Choosing operators to bound an ionization energy: 8 electrons in 6 orbitals of the molecule C[As]=O

The molecule CH₃AsO (SMILES C[As]=O). Its heavy atoms lie in the xy plane. Bond lengths in Å: C–As 2.00; As–O 1.58. We keep 8 electrons in 6 atom-centred combinations of RHF/def2-SVP orbitals, and freeze the other 42. They are 1 = sp(C→As), 2 = sp(As→C), 3 = sp(As), 4 = p(O), 5 = pz(As), 6 = pz(O).

Let a_p and b_p remove an up and a down electron from orbital p, and E_pq = a_p†a_q + b_p†b_q. Then H = Σ h_pq E_pq + ½ Σ (pq|rs) (E_pq E_rs − δ_qr E_ps) is defined by these rounded integrals, with h_pq = h_qp and (pq|rs) = (qp|rs) = (rs|pq). Any others are set to zero. That can drop small repulsion integrals, apart from their mean field, which we add to h. With that and the rounding, this H is only a model of the active space. Energies are in millihartree.
h11 = −2362, h22 = −2666, h33 = −2748, h44 = −3324, h55 = −2507, h66 = −3327, h12 = −316, h13 = −72, h14 = −8, h23 = −178, h24 = −89, h34 = 59, h56 = −82
(11|11) = 722, (11|22) = 372, (11|33) = 254, (11|44) = 215, (11|55) = 271, (11|66) = 211, (22|22) = 476, (22|33) = 385, (22|44) = 296, (22|55) = 375, (22|66) = 290, (33|33) = 499, (33|44) = 250, (33|55) = 388, (33|66) = 249, (44|44) = 766, (44|55) = 283, (44|66) = 693, (55|55) = 400, (55|66) = 290, (66|66) = 772
(12|12) = 16, (13|13) = 3, (23|23) = 50, (24|24) = 5, (25|25) = 33, (26|26) = 2, (34|34) = 2, (35|35) = 73, (46|46) = 38, (56|56) = 6
(11|12) = 20, (11|13) = −22, (11|14) = 3, (11|23) = 54, (11|24) = −8, (11|34) = −6, (11|56) = −2, (22|12) = 31, (22|13) = 2, (22|14) = −2, (22|23) = 48, (22|24) = −4, (22|34) = −6, (22|56) = 2, (33|12) = 3, (33|13) = 9, (33|14) = −3, (33|23) = −11, (33|24) = −6, (33|34) = 6, (33|56) = −5, (44|12) = −5, (44|14) = 13, (44|24) = −2, (44|34) = −8, (44|56) = −10, (55|12) = 8, (55|14) = −2, (55|23) = 18, (55|34) = −2, (55|56) = 4, (66|12) = −5, (66|14) = 12, (66|23) = 2, (66|24) = −2, (66|34) = −8, (66|56) = −12
(12|23) = 15, (12|24) = −2, (13|23) = −6, (15|35) = −2, (23|24) = −4, (23|34) = −3, (23|56) = −2, (24|56) = 3, (25|35) = 21, (25|36) = −2, (25|46) = 3, (35|36) = −6

Let E₁ be the lowest energy of this finite-basis H for 8 electrons with total spin 0 (sector 1), and E₂ that for 7 electrons with total spin 1/2 (sector 2), in the same orbitals. To bound E₂ − E₁ we need both energies from both sides. ⟨H⟩ is linear in the moments γ_pq = ⟨E_pq⟩ and Γ(pq|rs) = ⟨E_pq E_rs⟩ − δ_qr γ_ps, the spin-free one- and two-electron reduced density matrices (RDMs). As H is real, we can take the state to be real, with γ_pq = γ_qp and Γ(pq|rs) = Γ(rs|pq) = Γ(qp|sr). Minimizing ⟨H⟩ over all values of the moments that meet a chosen set of necessary conditions is a semidefinite program, and gives a lower bound (the variational 2-RDM method, or bootstrap).

Our operators are the excitations E_pq, the triplet excitations M_pq = √6 b_p†a_q, the singlet pairs S_pq = b_q a_p + b_p a_q, the triplet pairs T_pq = √6 a_q a_p, the hole pairs S† and T†, and c_p = √2 a_p and c†. The square roots only clear fractions. Averaging a state over all directions of its spin leaves γ and Γ unchanged, so we always do so, for trial states too. Then γ and Γ determine the averages of our operators' products. Normal ordering gives
⟨E_pq†E_rs⟩ = δ_pr γ_qs + Γ(qp|rs)
⟨M_pq†M_rs⟩ = 3δ_pr γ_qs − Γ(qp|rs) − 2Γ(qs|rp)
⟨S_pq†S_rs⟩ = Γ(pr|qs) + Γ(ps|qr)
⟨T_pq†T_rs⟩ = Γ(pr|qs) − Γ(ps|qr)
For holes, add 2δ_pq w_rs + 2δ_rs w_pq − δ_ps w_rq − δ_rq w_ps to each Γ(pq|rs), where w = δ − γ.

The N-representability conditions that we impose are:
- Sum rules, two for the number of electrons and one for the total spin: in sector 1, Σ γ_pp = 8, Σ_r Γ(pq|rr) = 7γ_pq and Σ_r Γ(pr|rq) = −2γ_pq, and in sector 2, Σ γ_pp = 7, Σ_r Γ(pq|rr) = 6γ_pq and Σ Γ(pq|qp) = −12.
- Box bounds: 0 ≤ γ_pp ≤ 2, 0 ≤ Γ(pp|qq) ≤ 4, and any other γ is within ±1 and Γ within ±2.
- ⟨A†A⟩ ≥ 0 for each single operator A above.
- The square O†O has ⟨O†O⟩ ≥ 0 for every real combination O of the operators in a chosen basis, so that their moment matrix ⟨A†B⟩ is positive semidefinite. It has a block for each type of operator, and the constant 1 counts as type E. Complete blocks give the P (S, T), Q (S†, T†) and G (E, M) conditions.

This H is small enough to diagonalize, so we do that first. To make a trial state for each sector, we take the main kets of its exact lowest state, and optimize and round their amplitudes. Each trial state, which we don't normalize, gives an upper bound. In its kets, pq creates the singlet pair a_p†b_q† + a_q†b_p†, pp creates a_p†b_p†, and a lone p creates a_p†.
ψ₁ = 100|11 33 44 66⟩ + 97|12 33 44 66⟩ + 89|11 33 44 56⟩ + 88|12 33 44 56⟩ + 64|22 33 44 66⟩ + 56|22 33 44 56⟩ − 36|14 22 33 66⟩ + 35|11 24 33 66⟩ + 26|11 33 44 55⟩ + 25|12 33 44 55⟩ + 17|11 24 33 56⟩ − 17|14 22 33 56⟩ + 16|22 33 44 55⟩ − 9|11 44 55 66⟩ − 9|12 44 55 66⟩ + 6|11 22 33 66⟩ − 6|22 44 55 66⟩ − 4|11 22 44 56⟩ − 4|11 22 44 66⟩ − 4|13 22 44 66⟩ + 4|14 22 55 66⟩ + 3|11 24 33 55⟩ − 3|11 24 55 66⟩ + 3|11 25 36 44⟩ − 3|14 22 33 55⟩ + 3|16 22 35 44⟩ + 3|16 25 33 44⟩ + 2|11 22 33 56⟩ + |11 22 34 66⟩ + |11 34 55 66⟩ − |12 33 55 66⟩ + |12 34 55 66⟩
Its energy is U₁ ≈ −14246.995, and its correlation energy, counted from the determinant of its most occupied natural orbitals, is 48. The orbitals hold 1.21, 0.87, 1.99, 1.92, 0.63 and 1.38 electrons.

ψ₂ = 50|12 33 66 4⟩ + 46|11 33 66 4⟩ + 45|22 33 66 4⟩ − 29|33 44 66 1⟩ − 24|33 44 56 1⟩ − 19|33 44 66 2⟩ + 16|12 33 56 4⟩ + 16|12 44 56 3⟩ − 16|33 44 56 2⟩ + 15|11 33 56 4⟩ + 15|12 44 66 3⟩ + 15|22 33 56 4⟩ + 14|11 44 56 3⟩ + 14|11 44 66 3⟩ + 13|22 44 66 3⟩ + 12|22 44 56 3⟩ − 12|24 33 66 1⟩ − 11|22 33 66 1⟩ + 8|11 33 66 2⟩ − 7|33 44 55 1⟩ + 6|11 24 66 3⟩ − 6|12 55 66 4⟩ − 6|14 22 66 3⟩ + 5|12 44 55 3⟩ − 5|22 55 66 4⟩ − 5|24 33 56 1⟩ − 5|33 44 55 2⟩ + 4|11 44 55 3⟩ − 4|11 55 66 4⟩ + 4|22 44 55 3⟩ + 3|11 24 56 3⟩ + 3|12 33 55 4⟩ − 3|14 22 56 3⟩ + 2|11 33 55 4⟩ + 2|11 33 56 2⟩ − 2|16 35 44 2⟩ + 2|22 33 55 4⟩ − 2|22 33 56 1⟩ − 2|23 44 66 1⟩ + 2|44 55 66 1⟩
Its energy is U₂ ≈ −13873.484. The orbitals hold 0.97, 0.89, 1.84, 1.28, 0.33 and 1.68 electrons, each rounded separately. We also solve each sector with complete blocks beforehand, and use those bounds and the exact energies to decide when to stop.

Each sector's gap is its U minus its lower bound, a gain is a rise of that bound, and the window on E₂ − E₁ is the sum of the two gaps. We use one basis for both sectors. We start with the operators that come nearest to annihilating ψ₁:
Block E: E31, E32, E34, E35, E36, E41, E42, E43, E45, E46, E55
Block M: M31, M32, M33, M34, M35, M36, M41, M42, M43, M44, M45, M46, M65
Block S: S25, S55
Block S†: all but S11†, S12†, S15†, S16†, S22†, S25†, S26†, S55† and S56†
Block T: T12, T56
Block T†: all but T15†, T16†, T25†, T26† and T45†
Block c†: c3†, c4†
The bounds are then −16274 and −16243.

At each step we look for single operators or groups of up to three that would rule out either sector's minimizer, and shortlist them by cheap estimates that use the trial states. We try each candidate by solving both sectors again, and keep the one that narrows the window most per operator. Those that we show or work through are picked afterwards: the winner, the best for each sector alone, and a sample that favours the better ones. We give each with the lowest eigenvalue that its block would have at each sector's minimizer. It can gain only where that is negative. Choices are made before rounding, and ties or very near ties are broken arbitrarily. Gains, losses and computed bounds follow from the rounded gaps, so a very small gain or loss shows as zero. Moments, matrix entries, weights and other diagnostics are each rounded from unrounded values, so they can disagree in the last digits, or show as zero when small. Numbers are computed in floating point unless they are called proved. Proved bounds are rounded outwards, and their differences come from the printed numbers. By the minimizer we mean the optimal moments, taken near their analytic centre if they aren't unique.

Step 1. The gaps are 2027 and 2370. We try 29 candidates, and show 8.
The minimizer in sector 2 has Γ(22|23) = −1.53 (0.02 in ψ₂; coefficient 96 in ⟨H⟩, counting every term with this moment), γ23 = 0.58 (0.07 in ψ₂; coefficient −356 in ⟨H⟩), γ22 = 1, γ33 = 1.72, Γ(22|22) = 0, Γ(22|33) = 1.45 and Γ(23|32) = −0.72. For O = S22† + S23†,
⟨O†O⟩ = [4 − 4γ22 + 2Γ(22|22)] + [2 − γ22 − γ33 + Γ(22|33) + Γ(23|32)] + 2[2Γ(22|23) − 2γ23] = 0.00 + 0.01 − 8.44 = −8.43, against 1.0 in ψ₂.
add | eigenvalue in sector 1 | in sector 2 | gain in sector 1 | in sector 2
E12 | −2.8 | −2.9 | 143 | 150
E25 | −2.2 | −2.1 | 42 | 75
E33 | −2.7 | −1.9 | 162 | 135
E44 | −3.2 | −3.0 | 244 | 248
M52 | −10 | −9.4 | 102 | 84
S22, S23 | −3.4 | −6.8 | 96 | 179
S12† | −6.2 | −6.6 | 97 | 113
S22† | −10 | −11 | 224 | 290
We keep S22†, which puts a singlet pair into sp(As→C).

The dual solution is a certificate: it writes ⟨H⟩ as the bound plus nonnegative terms, such as weighted squares. A term's slack is its value in ψ, so the slacks add up to the gap and show where the bound, or ψ, falls short. In a tight certificate, an operator's square can therefore have a large weight only if the operator nearly annihilates ψ. A certificate's split into squares isn't unique, so squares that we quote in different places can come from different splits.

Step 2. The gaps are 1803 and 2080. We try 26 candidates, and show 10.
Sector 1. Slack in each block or other part of the certificate, leaving out any that rounds to zero: box bounds 1498, single operators 260, E 3, M 5, S† 33, T† 4.
Sector 1. Terms with most slack, taking at most one from each block: 73(2 + Γ(35|35)) has 141; 60(2 + Γ(12|31)) has 118.
Sector 1. The off-diagonal moments that lower the minimizer's energy most, relative to ψ₁, are γ23 = 0.68 (0.01 in ψ₁; coefficient −356 in ⟨H⟩), Γ(12|22) = −2 (0.38 in ψ₁; coefficient 62 in ⟨H⟩) and γ13 = 1 (0.00 in ψ₁; coefficient −144 in ⟨H⟩).
Sector 2. Off the diagonal, the energy is lowered most by Γ(11|23) = −2 (0.02 in ψ₂; coefficient 108 in ⟨H⟩), Γ(12|22) = −2 (0.40 in ψ₂; coefficient 62 in ⟨H⟩), Γ(35|35) = −2 (−0.12 in ψ₂; coefficient 73 in ⟨H⟩) and γ13 = 1 (0.15 in ψ₂; coefficient −144 in ⟨H⟩).
The minimizer in sector 2 has Γ(56|56) = −2 (0.11 in ψ₂; coefficient 6 in ⟨H⟩), γ55 = 1.14 (0.33 in ψ₂), Γ(66|66) = 0.00 (1.38 in ψ₂), γ66 = 1.00 and Γ(55|55) = 0.28. For O = S55† + S66†,
⟨O†O⟩ = [4 − 4γ55 + 2Γ(55|55)] + [4 − 4γ66 + 2Γ(66|66)] + 4Γ(56|56) = 0.00 + 0.00 − 8.00 = −8.00, against 3.2 in ψ₂.
add | eigenvalue 1 | eigenvalue 2 | gain 1 | gain 2
E11 | −3.4 | −3.6 | 127 | 133
E25, E52, E53 | −6.0 | −6.1 | 388 | 369
E33 | −2.7 | −2.0 | 161 | 115
M11 | −8.4 | −9.2 | 206 | 200
M21 | −2.5 | −5.6 | 27 | 41
M53 | −8.5 | −7.2 | 169 | 142
M55, M56, M66 | −14 | −12 | 253 | 141
S12† | −8.8 | −9.4 | 261 | 319
S55† | −8.9 | −8.9 | 316 | 315
c5†, c6† | −0.62 | −0.073 | 82 | 6
We keep S55†, which puts a singlet pair into pz(As). The new certificate in sector 1 has S55† in the square of S55† + 0.58 S33† + 0.33 S23† + 0.26 S22† + …, with weight 32, and its cross terms with S55† supply all of the coefficient 73 of Γ(35|35) in ⟨H⟩.

Step 3. The gaps are 1487 and 1765. We try 25 candidates, and show 6.
The minimizer in sector 2 has Γ(12|22) = −2 (0.40 in ψ₂; coefficient 62 in ⟨H⟩), γ11 = 1, γ12 = 1, γ22 = 0.95, Γ(11|22) = 0.07, Γ(12|21) = −0.07 and Γ(22|22) = 0. For O = S12† + S22†,
⟨O†O⟩ = [2 − γ11 − γ22 + Γ(11|22) + Γ(12|21)] + [4 − 4γ22 + 2Γ(22|22)] + 2[2Γ(12|22) − 2γ12] = 0.05 + 0.20 − 12.00 = −11.75, against 0.3 in ψ₂.
add | eigenvalue 1 | eigenvalue 2 | gain 1 | gain 2
E11 | −3.4 | −3.7 | 126 | 129
E11, E13 | −5.1 | −5.7 | 203 | 169
E12, E21, E66 | −4.9 | −5.2 | 456 | 457
M21 | −2.5 | −5.6 | 27 | 40
S12† | −8.8 | −9.4 | 261 | 319
S56† | −9.3 | −9.3 | 83 | 81
We keep S12†, which puts a singlet pair into sp(C→As) and sp(As→C). The operator S12† + S22† puts an electron into the bonding combination of sp(C→As) and sp(As→C), φ1 + φ2 (where φ_p is orbital p), which already holds 1.81 electrons. So its square averages to only 0.33 in ψ₂, against 1.1 for S12† alone. The new certificate in sector 2 has S12† in the square of S12† + 0.74 S13† + 0.6 S23† + 0.33 S22† + …, with weight 35, and its cross terms with S12† supply 52 of the coefficient 108 of Γ(11|23) in ⟨H⟩.

Step 4. The gaps are 1226 and 1446. We try 22 candidates, and show 9.
Sector 1. Slack by part: box bounds 939, single operators 154, E 5, M 3, S† 120, T† 5.
Sector 1. Off the diagonal, the energy is lowered most by γ23 = 1 (0.01 in ψ₁; coefficient −356 in ⟨H⟩), γ13 = 1 (0.00 in ψ₁; coefficient −144 in ⟨H⟩) and γ24 = 1 (0.28 in ψ₁; coefficient −178 in ⟨H⟩).
Sector 2. Slack by part: box bounds 1029, single operators 289, E 7, M 7, S† 86, T 1, T† 27.
Sector 2. Terms with most slack: 215(1 − γ24) has 138; the square of T46 with weight 34 has 106.
The minimizer in sector 2 has Γ(13|44) = 1.97 (0.24 in ψ₂; coefficient 0 in ⟨H⟩) and Γ(23|44) = 2 (0.18 in ψ₂; coefficient 0 in ⟨H⟩). For A = E44, B = E31 and C = E32,
⟨A†A⟩ = γ44 + Γ(44|44) = 1.00
⟨A†B⟩ = Γ(13|44) = 1.97, ⟨B†B⟩ = γ11 + Γ(13|31) = 0.04
⟨A†C⟩ = Γ(23|44) = 2, ⟨B†C⟩ = γ12 + Γ(13|32) = 0.01, ⟨C†C⟩ = γ22 + Γ(23|32) = 0.26
So O = A − 0.9B − 0.8C has ⟨O†O⟩ = −5.5, against 1.4 in ψ₂.
add | eigenvalue 1 | eigenvalue 2 | gain 1 | gain 2
1 | −2.2 | −1.7 | 211 | 174
E11 | −3.9 | −3.0 | 205 | 158
E44 | −3.8 | −3.5 | 264 | 264
M21 | −3.0 | −2.6 | 118 | 59
M55, M56 | −13 | −12 | 181 | 98
M62 | −8.0 | −8.3 | 20 | 18
S56† | −9.3 | −9.3 | 84 | 81
T13, T23 | −4.2 | −4.2 | 187 | 180
T14 | −2.6 | −2.5 | 72 | 27
We keep E44, which counts the electrons in p(O). The new certificate in sector 2 has E44 in the square of E44 − 0.71 E42 − 0.44 E31 − 0.19 E32 + …, with weight 85, and its cross terms with E44 supply −120 of the coefficient −178 of γ24 in ⟨H⟩.

Step 5. The gaps are 962 and 1182. We try 26 candidates, and show 6.
The minimizer in sector 1 has Γ(11|12) = −2 (0.58 in ψ₁; coefficient 40 in ⟨H⟩), γ11 = 1, γ12 = 1, γ22 = 1.00, Γ(11|11) = 0, Γ(11|22) = 0.13 and Γ(12|21) = −0.03. For O = S11† + S12†,
⟨O†O⟩ = [4 − 4γ11 + 2Γ(11|11)] + [2 − γ11 − γ22 + Γ(11|22) + Γ(12|21)] + 2[2Γ(11|12) − 2γ12] = 0.00 + 0.10 − 12.00 = −11.90, against 0.1 in ψ₁.
add | eigenvalue 1 | eigenvalue 2 | gain 1 | gain 2
E21 | −1.7 | −1.5 | 187 | 179
E25, E63 | −3.5 | −3.7 | 102 | 109
M52 | −7.8 | −6.5 | 19 | 14
S11† | −9.4 | −9.3 | 198 | 197
S16† | −4.0 | −2.2 | 61 | 0
T45, T46 | −1.2 | −2.4 | 16 | 31
We keep S11†, which puts a singlet pair into sp(C→As). The new certificate in sector 1 has S11† in the square of S11† − 0.1 S13† + 0.06 S12† − 0.05 S14† + …, with weight 100, and its cross terms with S11† supply 24 of the coefficient 40 of Γ(11|12) in ⟨H⟩.

Step 6. The gaps are 764 and 985. We try 23 candidates, and show 8.
The minimizer in sector 1 has Γ(24|56) = −2 (0.17 in ψ₁; coefficient 6 in ⟨H⟩) and Γ(56|65) = −0.94 (0.56 in ψ₁; coefficient 6 in ⟨H⟩). For A = E56, B = E42 and C = E44,
⟨A†A⟩ = γ66 + Γ(56|65) = 0.06
⟨A†B⟩ = Γ(24|56) = −2, ⟨B†B⟩ = γ22 + Γ(24|42) = 1.35
⟨A†C⟩ = Γ(44|56) = 2, ⟨B†C⟩ = γ24 + Γ(24|44) = 1.55, ⟨C†C⟩ = γ44 + Γ(44|44) = 1.85
So O = A + 0.7B − 0.7C has ⟨O†O⟩ = −5.5, against 1.3 in ψ₁.
add | eigenvalue 1 | eigenvalue 2 | gain 1 | gain 2
E21 | −1.8 | −2.1 | 217 | 231
E56 | −3.5 | −3.3 | 79 | 56
E56, E65, E66 | −5.8 | −5.6 | 205 | 163
E65 | −3.3 | −3.5 | 44 | 46
M26 | −6.2 | −5.7 | 61 | 8
M62 | −8.0 | −8.1 | 20 | 19
T14 | −1.7 | −1.9 | 33 | 29
c1†, c2† | −0.54 | −0.51 | 97 | 74
We keep E21, which moves an electron from sp(C→As) to sp(As→C).

Step 7. The gaps are 547 and 754. We try 27 candidates, and show 5.
Sector 2. Slack by part: box bounds 358, single operators 70, E 101, M 32, S 1, S† 146, T 2, T† 44.
Sector 2. Terms with most slack: the square of S11† + 0.22 S23† + 0.16 S33† − 0.13 S13† + … with weight 81 has 86; 42(2 + Γ(25|53)) has 83; the square of E44 − 0.74 E21 − 0.42 E42 − 0.41 E31 + … with weight 117 has 70.
The minimizer in sector 1 has Γ(55|56) = −2 (0.16 in ψ₁; coefficient 8 in ⟨H⟩), γ55 = 1.34 (0.63 in ψ₁), γ56 = 1, γ66 = 1.78, Γ(55|55) = 1.34, Γ(55|66) = 2.31 and Γ(56|65) = −1.03. For O = S56† + 0.9 S55†,
⟨O†O⟩ = [2 − γ55 − γ66 + Γ(55|66) + Γ(56|65)] + 0.81[4 − 4γ55 + 2Γ(55|55)] + 1.8[2Γ(55|56) − 2γ56] = 0.16 + 1.07 − 10.80 = −9.57, against less than 0.1 in ψ₁.
add | eigenvalue 1 | eigenvalue 2 | gain 1 | gain 2
E12 | −0.69 | −0.66 | 109 | 103
E22 | −1.0 | −1.0 | 47 | 41
E25 | −1.9 | −1.5 | 70 | 61
E53 | −1.6 | −1.5 | 20 | 18
S56† | −8.8 | −8.8 | 82 | 79
We keep E12, which moves an electron from sp(As→C) to sp(C→As). The new certificate in sector 1 has E12 in the square of E44 − 0.71 E12 − 0.66 E21 − 0.21 E32 + …, with weight 96, and its cross terms with E12 supply 28 of the coefficient 30 of Γ(12|23) in ⟨H⟩.

Step 8. The gaps are 438 and 651. We try 25 candidates, and show 6.
Sector 1. Slack by part: box bounds 264, single operators 53, E 58, M 1, S† 57, T† 5.
Sector 1. Off the diagonal, the energy is lowered most by Γ(25|53) = −2 (−0.02 in ψ₁; coefficient 42 in ⟨H⟩), Γ(11|23) = −0.46 (0.00 in ψ₁; coefficient 108 in ⟨H⟩) and Γ(35|53) = −1.10 (−0.62 in ψ₁; coefficient 73 in ⟨H⟩).
The minimizer in sector 2 has Γ(55|56) = −2 (0.07 in ψ₂; coefficient 8 in ⟨H⟩), Γ(55|55) = 1.16 (0.03 in ψ₂), γ55 = 1.16, Γ(55|66) = 1.32 and Γ(56|65) = −1.00. For O = M55 − 0.9 M65,
⟨O†O⟩ = [3γ55 − 3Γ(55|55)] + 0.81[3γ55 − 2Γ(55|66) − Γ(56|65)] + 5.4Γ(55|56) = 0.00 + 1.49 − 10.80 = −9.31, against 1.3 in ψ₂.
add | eigenvalue 1 | eigenvalue 2 | gain 1 | gain 2
E26 | −1.5 | 0 | 56 | 0
M53 | −4.7 | −4.4 | 20 | 19
M55 | −8.1 | −8.6 | 98 | 89
M63 | −5.3 | −4.1 | 21 | 18
S24, S56, S66 | −5.3 | −6.1 | 48 | 72
S56, S66 | −3.9 | −5.0 | 36 | 62
We keep M55, which flips the spin in pz(As). The new certificate in sector 1 has M55 in the square of M32 − 0.62 M55 − 0.44 M44 − 0.4 M34 + …, with weight 17, and its cross terms with M55 supply all of the coefficient 42 of Γ(25|53) in ⟨H⟩.

Step 9. The gaps are 340 and 562. We try 21 candidates, and show 6.
The minimizer in sector 2 has Γ(55|66) = 1.73 (0.33 in ψ₂), γ66 = 1.00 (1.68 in ψ₂), Γ(55|56) = −0.34 (0.07 in ψ₂; coefficient 8 in ⟨H⟩), γ55 = 1.16, γ56 = 1, Γ(55|55) = 0.51 and Γ(56|65) = −1.00. For O = M56 − 0.8 M55,
⟨O†O⟩ = [3γ66 − 2Γ(55|66) − Γ(56|65)] + 0.64[3γ55 − 3Γ(55|55)] − 1.6[3γ56 − 3Γ(55|56)] = 0.54 + 1.25 − 6.43 = −4.64, against 1.9 in ψ₂.
add | eigenvalue 1 | eigenvalue 2 | gain 1 | gain 2
E52 | −2.7 | −2.7 | 19 | 21
E62 | −2.6 | −2.6 | 17 | 13
M56 | −3.3 | −4.4 | 30 | 17
M62 | −7.8 | −7.1 | 18 | 15
M66 | −2.8 | −1.8 | 25 | 10
S56† | −7.0 | −7.2 | 115 | 92
We keep S56†, which puts a singlet pair into pz(As) and pz(O). The operator S56† + 0.6 S55† puts an electron into the bonding combination of pz(O) and pz(As), φ6 + 0.6φ5, which already holds 1.91 electrons. So its square averages to only 0.12 in ψ₁, against 1.1 for S56† alone. The new certificate in sector 1 has S56† in the square of S56† + 0.97 S55† − 0.15 S66† − 0.07 S33† + …, with weight 45, and its cross terms with S56† supply −148 of the coefficient −164 of γ56 in ⟨H⟩.

Step 10. The gaps are 224.9 and 470. We try 24 candidates, and show 9.
Sector 2. Terms with most slack: the square of S11† + 0.46 S55† + 0.37 S23† + 0.33 S33† + … with weight 45 has 64; the square of T46† − 0.04 T36† + … with weight 184 has 34.
The minimizer in sector 2 has Γ(11|12) = 0.67 (0.41 in ψ₂; coefficient 40 in ⟨H⟩) and Γ(12|55) = 0.91 (0.27 in ψ₂; coefficient 16 in ⟨H⟩). For A = E11, B = E12 and C = E55,
⟨A†A⟩ = γ11 + Γ(11|11) = 0.97
⟨A†B⟩ = γ12 + Γ(11|12) = 1.57, ⟨B†B⟩ = γ22 + Γ(12|21) = 1.68
⟨A†C⟩ = Γ(11|55) = 0, ⟨B†C⟩ = Γ(12|55) = 0.91, ⟨C†C⟩ = γ55 + Γ(55|55) = 1.67
So O = A − 0.9B + 0.4C has ⟨O†O⟩ = −0.88, against 0.21 in ψ₂.
add | eigenvalue 1 | eigenvalue 2 | gain 1 | gain 2
E11 | −0.58 | −0.93 | 30.2 | 48
E11, E56, E65 | −4.7 | −4.9 | 84.4 | 125
E25 | −1.2 | −1.4 | 7.7 | 15
E52 | −0.074 | −0.64 | 0.3 | 7
E56, E65 | −4.0 | −4.1 | 48.9 | 76
M25 | −3.4 | −3.3 | 11.4 | 15
S25† | −2.8 | −2.8 | 1.5 | 6
T25†, T26† | −4.2 | −5.0 | 14.4 | 5
T26† | −2.6 | −2.4 | 12.9 | 3
We keep E11, which counts the electrons in sp(C→As). The operator E11 − E12 takes an electron from the antibonding combination of sp(C→As) and sp(As→C), φ1 − φ2, which holds only 0.06 electrons. So its square averages to only 0.10 in ψ₂, against 1.3 for E11 alone. The new certificate in sector 2 has E11 in the square of E11 − 0.77 E31 − 0.72 E12 − 0.49 E21 + …, with weight 58.

Step 11. The gaps are 194.7 and 422. We try 22 candidates, and show 9.
Sector 1. Terms with most slack: the square of S66† + 0.58 S55† + 0.58 S33† + 0.41 S22† + … with weight 45 has 34; the square of M65 + M55 − 0.5 M32 + 0.21 M34 + … with weight 29 has 25.
The minimizer in sector 2 has Γ(23|56) = 2 (0.07 in ψ₂; coefficient −4 in ⟨H⟩) and γ66 = 1.00 (1.68 in ψ₂). For A = M56, B = M32 and C = M55,
⟨A†A⟩ = 3γ66 − 2Γ(55|66) − Γ(56|65) = 0.87
⟨A†B⟩ = −Γ(23|56) − 2Γ(26|53) = −2, ⟨B†B⟩ = 3γ22 − 2Γ(22|33) − Γ(23|32) = 0.73
⟨A†C⟩ = 3γ56 − 3Γ(55|56) = 2.42, ⟨B†C⟩ = −Γ(23|55) − 2Γ(25|53) = 0.74, ⟨C†C⟩ = 3γ55 − 3Γ(55|55) = 0.80
So O = A + 0.8B − 0.8C has ⟨O†O⟩ = −6.2, against 2.1 in ψ₂.
add | eigenvalue 1 | eigenvalue 2 | gain 1 | gain 2
E23, E56, E65 | −5.2 | −5.4 | 55.6 | 79
E33 | −0.035 | −0.30 | 1.1 | 18
E56 | −3.0 | −3.2 | 26.9 | 32
E56, E65 | −4.5 | −4.8 | 54.2 | 77
M25 | −3.1 | −3.3 | 8.3 | 10
M25, M26 | −7.1 | −7.7 | 28.2 | 29
M56 | −3.0 | −3.3 | 51.9 | 25
S56, S66 | −1.1 | −1.6 | 15.1 | 56
T26† | −2.2 | −2.2 | 16.4 | 3
We keep M56, which moves an electron from pz(O) to pz(As) and flips its spin. The operator M56 − 1.6 M55 takes an electron from the antibonding combination of pz(O) and pz(As), φ6 − 1.6φ5, which holds only 0.09 electrons. So its square averages to only 0.40 in ψ₁, against 2.4 for M56 alone. The new certificate in sector 1 has M56 in the square of M55 + 0.88 M65 − 0.61 M56 + 0.37 M44 + …, with weight 41, and its cross terms with M56 supply −150 of the coefficient −164 of γ56 in ⟨H⟩.

Step 12. The gaps are 142.8 and 397. We try 24 candidates, and show 9.
The minimizer in sector 1 has Γ(23|65) = 2 (0.01 in ψ₁; coefficient −4 in ⟨H⟩) and Γ(25|63) = −0.89 (0.00 in ψ₁; coefficient −4 in ⟨H⟩). For A = T35† and B = T26†,
⟨A†A⟩ = 6 − 3γ33 − 3γ55 + Γ(33|55) − Γ(35|53) = 0
⟨A†B⟩ = Γ(23|65) − Γ(25|63) = 2.89, ⟨B†B⟩ = 6 − 3γ22 − 3γ66 + Γ(22|66) − Γ(26|62) = 0.74
So O = A − 0.9B has ⟨O†O⟩ = −4.6, against 0.83 in ψ₁.
add | eigenvalue 1 | eigenvalue 2 | gain 1 | gain 2
E23, E56, E65 | −5.3 | −6.0 | 56.9 | 90
E56 | −3.1 | −3.8 | 28.4 | 56
E65 | −3.2 | −3.6 | 31.0 | 51
M26 | −3.6 | −3.1 | 18.4 | 14
S56 | 0 | −0.85 | 0.0 | 13
S25† | −1.5 | −1.7 | 20.9 | 39
S26† | −1.1 | −1.8 | 10.5 | 10
T25† | −3.3 | −3.0 | 19.7 | 16
T26† | −2.7 | −2.1 | 14.8 | 3
We keep E56, which moves an electron from pz(O) to pz(As). The operator E56 − 2.5 E55 takes an electron from the antibonding combination of pz(O) and pz(As), φ6 − 2.5φ5, which holds only 0.07 electrons. So its square averages to only 0.66 in ψ₂, against 2.0 for E56 alone. The new certificate in sector 2 has E56 in the square of E56 − 0.43 E55 − 0.41 E44 + 0.11 E42 + …, with weight 28, and its cross terms with E56 supply all of the coefficient 6 of Γ(24|56) in ⟨H⟩.

Step 13. The gaps are 114.4 and 341. We try 26 candidates, and show 6.
The minimizer in sector 1 has Γ(23|65) = 2 (0.01 in ψ₁; coefficient −4 in ⟨H⟩), Γ(24|65) = −2 (0.30 in ψ₁; coefficient 6 in ⟨H⟩), γ22 = 0.92, γ55 = 0.98, Γ(23|32) = −0.88, Γ(23|42) = −0.02, Γ(24|42) = −0.44 and Γ(56|65) = 0.12. For O = E65 − 0.9 E32 + 0.7 E42,
⟨O†O⟩ = [γ55 + Γ(56|65)] + 0.81[γ22 + Γ(23|32)] + 0.49[γ22 + Γ(24|42)] − 1.8Γ(23|65) + 1.4Γ(24|65) − 1.26Γ(23|42) = 1.10 + 0.03 + 0.24 − 3.60 − 2.80 + 0.03 = −5.00, against 1.6 in ψ₁.
add | eigenvalue 1 | eigenvalue 2 | gain 1 | gain 2
E65 | −3.1 | −2.9 | 27.8 | 31
S12, S56, S66 | −0.93 | −1.8 | 4.4 | 31
S35 | −0.054 | −0.44 | 0.2 | 15
T14 | −0.16 | −0.83 | 2.3 | 40
T25† | −0.62 | −1.0 | 10.0 | 18
T45† | −0.72 | −0.029 | 12.0 | 0
We keep E65, which moves an electron from pz(As) to pz(O).

Step 14. The gaps are 86.6 and 310. We try 27 candidates, and show 9.
Sector 1. Slack by part: single operators 14, E 30, M 7, S† 31, T† 5.
The minimizer in sector 2 has Γ(66|66) = 0 (1.38 in ψ₂), γ66 = 1.00 (1.68 in ψ₂), γ55 = 1.03, γ56 = 0.79, Γ(56|65) = 0.16 and Γ(56|66) = 0.73. For O = E66 − 0.9 E65,
⟨O†O⟩ = [γ66 + Γ(66|66)] + 0.81[γ55 + Γ(56|65)] − 1.8[γ56 + Γ(56|66)] = 1.00 + 0.96 − 2.74 = −0.78, against 1.4 in ψ₂.
add | eigenvalue 1 | eigenvalue 2 | gain 1 | gain 2
E22 | −0.43 | −0.70 | 6.7 | 22
E24 | −0.16 | −0.26 | 12.4 | 10
E66 | −0.34 | −1.1 | 10.5 | 60
M12 | −0.78 | −1.7 | 1.7 | 20
M22 | −0.79 | −1.0 | 3.1 | 23
M66 | −0.50 | −0.92 | 4.1 | 10
S12, S22, S56 | −1.7 | −1.7 | 9.8 | 6
S25† | −0.28 | −0.93 | 4.9 | 28
T26† | −0.45 | −0.86 | 9.1 | 0
We keep E66, which counts the electrons in pz(O). To see why E11 and E66 go together, note that E11|12 33 66 4⟩ = 0.5 E66|12 33 66 4⟩. So this ket of ψ₂ is annihilated by E11 − 0.5 E66. Its square averages to 0.44 in ψ₂, against 1.3 for E11 alone. The new certificate in sector 2 has E66 in the square of E66 − E11 − 0.76 E65 + 0.51 E12 + …, with weight 32, and its cross terms with E66 supply −49 of the coefficient −164 of γ56 in ⟨H⟩.

Step 15. The gaps are 76.1 and 249.6. We try 26 candidates, and show 8.
Sector 1. Terms with most slack: the square of S33† + 0.8 S22† + 0.67 S11† + 0.5 S55† + … with weight 23 has 22; the square of E44 − 0.92 E42 − 0.67 E12 + 0.6 E41 + … with weight 56 has 14.
Sector 1. Off the diagonal, the energy is lowered most by γ24 = 0.43 (0.28 in ψ₁; coefficient −178 in ⟨H⟩), Γ(25|25) = −0.49 (0.00 in ψ₁; coefficient 33 in ⟨H⟩), Γ(35|53) = −0.79 (−0.62 in ψ₁; coefficient 73 in ⟨H⟩) and Γ(25|52) = −0.62 (−0.28 in ψ₁; coefficient 33 in ⟨H⟩).
Sector 2. Terms with most slack: the square of E66 − 0.88 E65 + 0.78 E41 + 0.78 E44 + … with weight 24 has 57; the square of S33† + 0.69 S55† + 0.67 S23† + 0.66 S22† + … with weight 21 has 31.
The minimizer in sector 2 has Γ(66|66) = 0.49 (1.38 in ψ₂) and Γ(22|56) = 0.10 (0.55 in ψ₂; coefficient 4 in ⟨H⟩). For A = E66, B = E22 and C = E65,
⟨A†A⟩ = γ66 + Γ(66|66) = 1.72
⟨A†B⟩ = Γ(22|66) = 1.25, ⟨B†B⟩ = γ22 + Γ(22|22) = 0.99
⟨A†C⟩ = γ56 + Γ(56|66) = 1.33, ⟨B†C⟩ = Γ(22|56) = 0.10, ⟨C†C⟩ = γ55 + Γ(56|65) = 1.38
So O = A − 0.9B − 0.7C has ⟨O†O⟩ = −0.79, against 0.58 in ψ₂.
add | eigenvalue 1 | eigenvalue 2 | gain 1 | gain 2
1 | −0.060 | −0.16 | 17.5 | 87.2
E22 | −0.36 | −0.65 | 13.4 | 27.2
E25 | −0.20 | −0.79 | 3.2 | 15.0
M12, M21, M66 | −1.5 | −2.8 | 9.9 | 39.3
M23 | −0.22 | −1.3 | 4.9 | 25.2
S35 | −0.059 | −0.38 | 0.9 | 13.3
S25† | −0.30 | −0.73 | 3.8 | 16.9
T13, T23 | 0.30 | −0.95 | 0.0 | 33.9
We keep the constant.

Step 16. The gaps are 58.6 and 162.4. We try 29 candidates, and show 10.
Sector 1. Slack by part: single operators 8, E 21, M 6, S† 22, T† 2.
Sector 2. Terms with most slack: the square of S33† + 0.68 S22† + 0.65 S55† + 0.55 S23† + … with weight 24 has 29; the square of E44 + 0.9 E66 − 0.63 E11 − 1.73 + … with weight 107 has 22; the square of T24† − 0.29 T23† − 0.24 T12† + 0.07 T56† + … with weight 25 has 15.
Sector 2. Off the diagonal, the energy is lowered most by γ24 = 0.66 (0.36 in ψ₂; coefficient −178 in ⟨H⟩), γ23 = 0.14 (0.07 in ψ₂; coefficient −356 in ⟨H⟩) and Γ(12|22) = 0.06 (0.40 in ψ₂; coefficient 62 in ⟨H⟩).
The minimizer in sector 2 has Γ(25|53) = −0.53 (−0.03 in ψ₂; coefficient 42 in ⟨H⟩), Γ(25|52) = −0.55 (−0.14 in ψ₂; coefficient 33 in ⟨H⟩), Γ(22|55) = 0.55, Γ(23|55) = 0.02, Γ(33|55) = 0.65 and Γ(35|53) = −0.50. For O = S25 + 0.9 S35,
⟨O†O⟩ = [Γ(22|55) + Γ(25|52)] + 0.81[Γ(33|55) + Γ(35|53)] + 1.8[Γ(23|55) + Γ(25|53)] = 0.00 + 0.12 − 0.92 = −0.80, against 0.39 in ψ₂.
add | eigenvalue 1 | eigenvalue 2 | gain 1 | gain 2
E22 | −0.019 | −0.16 | 1.8 | 14.0
E24 | −0.069 | −0.15 | 13.0 | 20.8
E25 | −0.13 | −0.62 | 2.5 | 18.1
E25, E52 | −0.52 | −0.82 | 13.4 | 25.7
E33 | −0.019 | −0.30 | 1.8 | 14.0
M21, M22 | −0.82 | −2.1 | 4.3 | 35.1
M22 | −0.24 | −1.1 | 3.6 | 16.5
S35 | −0.061 | −0.45 | 0.9 | 12.4
T13, T23, T34 | −0.13 | −1.1 | 3.0 | 60.8
T14 | −0.10 | −0.91 | 2.6 | 57.8
We keep T14, which takes a triplet pair from sp(C→As) and p(O). Note that T12|22 33 66 1⟩ = −T14|12 33 66 4⟩. These kets have amplitudes −11 and 50 in ψ₂, so they cancel in T12 − 0.22 T14. Its square averages to 0.019 in ψ₂, against 0.10 for T12 alone. The new certificate in sector 2 has T14 in the square of T12 − 0.32 T14 + …, with weight 97.

Step 17. The gaps are 56.0 and 104.6. We try 31 candidates, and show 7.
The minimizer in sector 2 has Γ(15|25) = 0.83 (0.00 in ψ₂; coefficient 0 in ⟨H⟩), γ22 = 0.90, γ55 = 0.51, Γ(15|51) = −0.50 and Γ(25|52) = −0.51. For O = E15 − 0.8 E52,
⟨O†O⟩ = [γ55 + Γ(15|51)] + 0.64[γ22 + Γ(25|52)] − 1.6Γ(15|25) = 0.01 + 0.25 − 1.33 = −1.07, against 0.67 in ψ₂.
add | eigenvalue 1 | eigenvalue 2 | gain 1 | gain 2
E15, E52 | −0.35 | −0.79 | 3.8 | 8.6
E24 | −0.061 | −0.14 | 10.4 | 9.0
E25, E51 | −0.33 | −0.90 | 10.1 | 20.9
E25, E52 | −0.52 | −0.81 | 14.1 | 19.3
E52 | −0.14 | −0.072 | 2.0 | 0.5
M23 | −0.25 | −1.3 | 4.6 | 15.0
S11 | −0.073 | −0.73 | 0.1 | 3.1
We keep M23, which moves an electron from sp(As) to sp(As→C) and flips its spin.

With 17 operators added, the gaps are 51.4 and 89.6. We stop here to keep the program small. Complete blocks would leave 2.213 and 16.81.

The sum-of-squares certificate for the conditions that we chose, rounded to rational numbers and verified in exact arithmetic, proves E₁ ≥ −14298.4. These are some of its main squares:
weight | operator | slack
328 | E11 − 0.41 E12 + 0.37 E21 − 1.92 + … | 2
248 | E66 + 0.6 E44 − 0.35 E65 − 2.53 + … | 5
59 | T12 − 0.32 T14 | 3
34 | E31 + 0.93 E12 + 0.74 E21 − 0.78 + … | 4

The sum-of-squares certificate for the conditions that we chose, rounded to rational numbers and verified in exact arithmetic, proves E₂ ≥ −13963.2. These are some of its main squares:
weight | operator | slack
306 | E11 + 0.4 E21 − 0.3 E12 − 1.35 + … | 5
240 | E66 + 0.8 E44 − 0.28 E65 − 2.82 + … | 11
35 | E44 − 0.74 E55 − 0.68 E12 − 0.63 E31 + … | 5
20 | T24† + 0.76 T14† + 0.6 T34† − 0.36 T23† + … | 1

With the trial states, we have proved −14298.4 ≤ E₁ ≤ −14246.9 and −13963.2 ≤ E₂ ≤ −13873.4, and so 283.7 ≤ E₂ − E₁ ≤ 425.0. In particular, sector 1 is the lower. This holds for this rounded H, and is not a bound for the real molecule. Our earlier diagonalization gave E₂ − E₁ ≈ 370.1.